Local energies for atoms coupled to cavities on a strip of three triangles

The bonds ⟨ij⟩ are 1–2, 1–3, 2–3, 2–4, 3–4, 3–5, 4–5. N bosonic excitations hop by −Σ t(bᵢ†bⱼ + bⱼ†bᵢ). On sites 1 and 5 a two-level atom holds at most one, at energy δ, and elsewhere a cavity holds any number, at energy 0. Enclose the lowest eigenvalue E₀ for
  (a) N = 3; t = 1; δ = 2
  (b) N = 3; t = 1 on 1–2, 4–5 and 3 elsewhere; δ = −1

Bounds are rounded outwards (lower ones down, upper ones up). Percentages come from the rounded numbers as printed.

(a) Use the symmetric wavefunction ψ of the N positions, labelled by the sites' occupations. A hop from a site with n bosons then carries a factor n. No off-diagonal element is positive, so by Perron–Frobenius some ground state is nonnegative and has every symmetry. Up to the site permutation (1 5)(2 4), the amplitudes (with their weights) are ψ₁ on 12000 (6), ψ₂ on 11100 (12), ψ₃ on 11010 (12), ψ₄ on 11001 (12), ψ₅ on 10200 (6), ψ₆ on 10110 (12), ψ₇ on 10101 (6), ψ₈ on 10020 (6), ψ₉ on 03000 (2), ψ₁₀ on 02100 (6), ψ₁₁ on 02010 (6), ψ₁₂ on 01200 (6), ψ₁₃ on 01110 (6), ψ₁₄ on 00300 (1). The weight w counts the configurations that share an amplitude, times N!/Π nᵢ!. H is symmetric for the squared norm Σ wψ², and ⟨H⟩ = Σ wψ(Hψ)/Σ wψ². On the amplitudes, H acts as
  (Hψ)₁ = 2ψ₁ − 2ψ₂ − 2ψ₃ − ψ₉ − ψ₁₀
  (Hψ)₂ = −ψ₁ + 2ψ₂ − ψ₃ − ψ₄ − ψ₅ − ψ₆ − ψ₁₀ − ψ₁₂
  (Hψ)₃ = −ψ₁ − ψ₂ + 2ψ₃ − ψ₄ − ψ₆ − ψ₈ − ψ₁₁ − ψ₁₃
  (Hψ)₄ = −ψ₂ − ψ₃ + 3ψ₄ − ψ₆ − ψ₇ − ψ₈
  (Hψ)₅ = −2ψ₂ + 2ψ₅ − 2ψ₆ − 2ψ₇ − ψ₁₂ − ψ₁₄
  (Hψ)₆ = −ψ₂ − ψ₃ − ψ₄ − ψ₅ + 2ψ₆ − ψ₇ − ψ₈ − ψ₁₂ − ψ₁₃
  (Hψ)₇ = −2ψ₄ − 2ψ₅ − 2ψ₆ + 4ψ₇
  (Hψ)₈ = −2ψ₃ − 2ψ₄ − 2ψ₆ + 2ψ₈ − ψ₁₀ − ψ₁₁
  (Hψ)₉ = −3ψ₁ − 3ψ₁₀ − 3ψ₁₁
  (Hψ)₁₀ = −ψ₁ − 2ψ₂ − ψ₈ − ψ₉ − ψ₁₁ − 2ψ₁₂ − 2ψ₁₃
  (Hψ)₁₁ = −2ψ₃ − ψ₈ − ψ₉ − ψ₁₀ − 2ψ₁₁ − 2ψ₁₃
  (Hψ)₁₂ = −2ψ₂ − ψ₅ − 2ψ₆ − 2ψ₁₀ − ψ₁₂ − 2ψ₁₃ − ψ₁₄
  (Hψ)₁₃ = −2ψ₃ − 2ψ₆ − 2ψ₁₀ − 2ψ₁₁ − 2ψ₁₂
  (Hψ)₁₄ = −6ψ₅ − 6ψ₁₂
The row sums are −4, −5, −5, −2, −6, −6, −2, −6, −9, −10, −9, −11, −10, −12, so E₀ ≥ −12 (Gershgorin).

For any positive ψ, the lowest level is a weighted average of the entry-by-entry ratios Hψ/ψ, as the overlap of ψ with that nonnegative ground state shows. So the least ratio is a lower bound (Barta), while ⟨H⟩ is an upper bound. ψ = (2, 2, 2, 1, 2, 2, 1, 2, 4, 5, 4, 5, 5, 5) gives Hψ = (−13, −15, −14, −6, −16, −16, −6, −15, −33, −36, −33, −40, −36, −42), with ratios −6.5, −7.5, −7, −6, −8, −8, −6, −7.5, −8.25, −7.2, −8.25, −8, −7.2, −8.4. The least gives E₀ ≥ −42/5 = −8.4, and ⟨H⟩ = (−156 − 360 − 336 − 72 − 192 − 384 − 36 − 180 − 264 − 1080 − 792 − 1200 − 1080 − 210)/(24 + 48 + 48 + 12 + 24 + 48 + 6 + 24 + 32 + 150 + 96 + 150 + 150 + 25) = −2114/279 ≤ −7.5770.

ψ = (6, 7, 6, 3, 8, 7, 4, 7, 13, 15, 13, 17, 15, 19) gives Hψ = (−42, −48, −46, −22, −56, −53, −20, −46, −102, −117, −103, −132, −116, −150), with ratios of about −7, −6.86, −7.67, −7.33, −7, −7.57, −5, −6.57, −7.85, −7.8, −7.92, −7.76, −7.73, −7.89. The least gives E₀ ≥ −103/13 ≥ −7.9231, and ⟨H⟩ = (−1512 − 4032 − 3312 − 792 − 2688 − 4452 − 480 − 1932 − 2652 − 10530 − 8034 − 13464 − 10440 − 2850)/(216 + 588 + 432 + 108 + 384 + 588 + 96 + 294 + 338 + 1350 + 1014 + 1734 + 1350 + 361) ≤ −7.5872.

Hence −7.9231 ≤ E₀ ≤ −7.5872, a gap of 4.4% of the trial energy's depth below the best unsymmetrized configuration (at 0). Numerically (uncertified) E₀ ≈ −7.6146, so the lower bound has 92% of the slack.

(b) Now
  (Hψ)₁ = −ψ₁ − 6ψ₂ − 6ψ₃ − ψ₉ − 3ψ₁₀
  (Hψ)₂ = −3ψ₁ − ψ₂ − 3ψ₃ − 3ψ₄ − 3ψ₅ − 3ψ₆ − ψ₁₀ − 3ψ₁₂
  (Hψ)₃ = −3ψ₁ − 3ψ₂ − ψ₃ − ψ₄ − 3ψ₆ − 3ψ₈ − ψ₁₁ − 3ψ₁₃
  (Hψ)₄ = −3ψ₂ − ψ₃ − 5ψ₄ − 3ψ₆ − 3ψ₇ − ψ₈
  (Hψ)₅ = −6ψ₂ − ψ₅ − 6ψ₆ − 6ψ₇ − ψ₁₂ − 3ψ₁₄
  (Hψ)₆ = −3ψ₂ − 3ψ₃ − 3ψ₄ − 3ψ₅ − ψ₆ − ψ₇ − 3ψ₈ − 3ψ₁₂ − ψ₁₃
  (Hψ)₇ = −6ψ₄ − 6ψ₅ − 2ψ₆ − 2ψ₇
  (Hψ)₈ = −6ψ₃ − 2ψ₄ − 6ψ₆ − ψ₈ − 3ψ₁₀ − ψ₁₁
  (Hψ)₉ = −3ψ₁ − 9ψ₁₀ − 9ψ₁₁
  (Hψ)₁₀ = −3ψ₁ − 2ψ₂ − 3ψ₈ − 3ψ₉ − 3ψ₁₁ − 6ψ₁₂ − 6ψ₁₃
  (Hψ)₁₁ = −2ψ₃ − ψ₈ − 3ψ₉ − 3ψ₁₀ − 6ψ₁₁ − 6ψ₁₃
  (Hψ)₁₂ = −6ψ₂ − ψ₅ − 6ψ₆ − 6ψ₁₀ − 3ψ₁₂ − 6ψ₁₃ − 3ψ₁₄
  (Hψ)₁₃ = −6ψ₃ − 2ψ₆ − 6ψ₁₀ − 6ψ₁₁ − 6ψ₁₂
  (Hψ)₁₄ = −18ψ₅ − 18ψ₁₂
The row sums are −17, −20, −18, −16, −23, −21, −16, −19, −21, −26, −21, −31, −26, −36, so E₀ ≥ −36.

ψ = (3, 3, 3, 2, 3, 3, 2, 3, 3, 4, 3, 5, 4, 6) gives Hψ = (−54, −64, −56, −40, −74, −66, −40, −58, −72, −96, −72, −120, −96, −144), with ratios of about −18, −21.33, −18.67, −20, −24.67, −22, −20, −19.33, −24, −24, −24, −24, −24, −24. The least gives E₀ ≥ −74/3 ≥ −24.6667, and ⟨H⟩ = (−972 − 2304 − 2016 − 960 − 1332 − 2376 − 480 − 1044 − 432 − 2304 − 1296 − 3600 − 2304 − 864)/(54 + 108 + 108 + 48 + 54 + 108 + 24 + 54 + 18 + 96 + 54 + 150 + 96 + 36) = −619/28 ≤ −22.1071.

ψ = (6, 7, 6, 4, 9, 7, 5, 6, 9, 11, 9, 14, 11, 18) gives Hψ = (−126, −156, −130, −89, −191, −161, −102, −134, −198, −254, −198, −321, −254, −414), with ratios of about −21, −22.29, −21.67, −22.25, −21.22, −23, −20.4, −22.33, −22, −23.09, −22, −22.93, −23.09, −23. The least gives E₀ ≥ −254/11 ≥ −23.0910, and ⟨H⟩ = (−4536 − 13104 − 9360 − 4272 − 10314 − 13524 − 3060 − 4824 − 3564 − 16764 − 10692 − 26964 − 16764 − 7452)/(216 + 588 + 432 + 192 + 486 + 588 + 150 + 216 + 162 + 726 + 486 + 1176 + 726 + 324) = −3457/154 ≤ −22.4480.

Hence −23.0910 ≤ E₀ ≤ −22.4480, a gap of 3.1% of the trial energy's depth below the best unsymmetrized configuration (at −2). Numerically E₀ ≈ −22.4810, so the lower bound has 95% of the slack.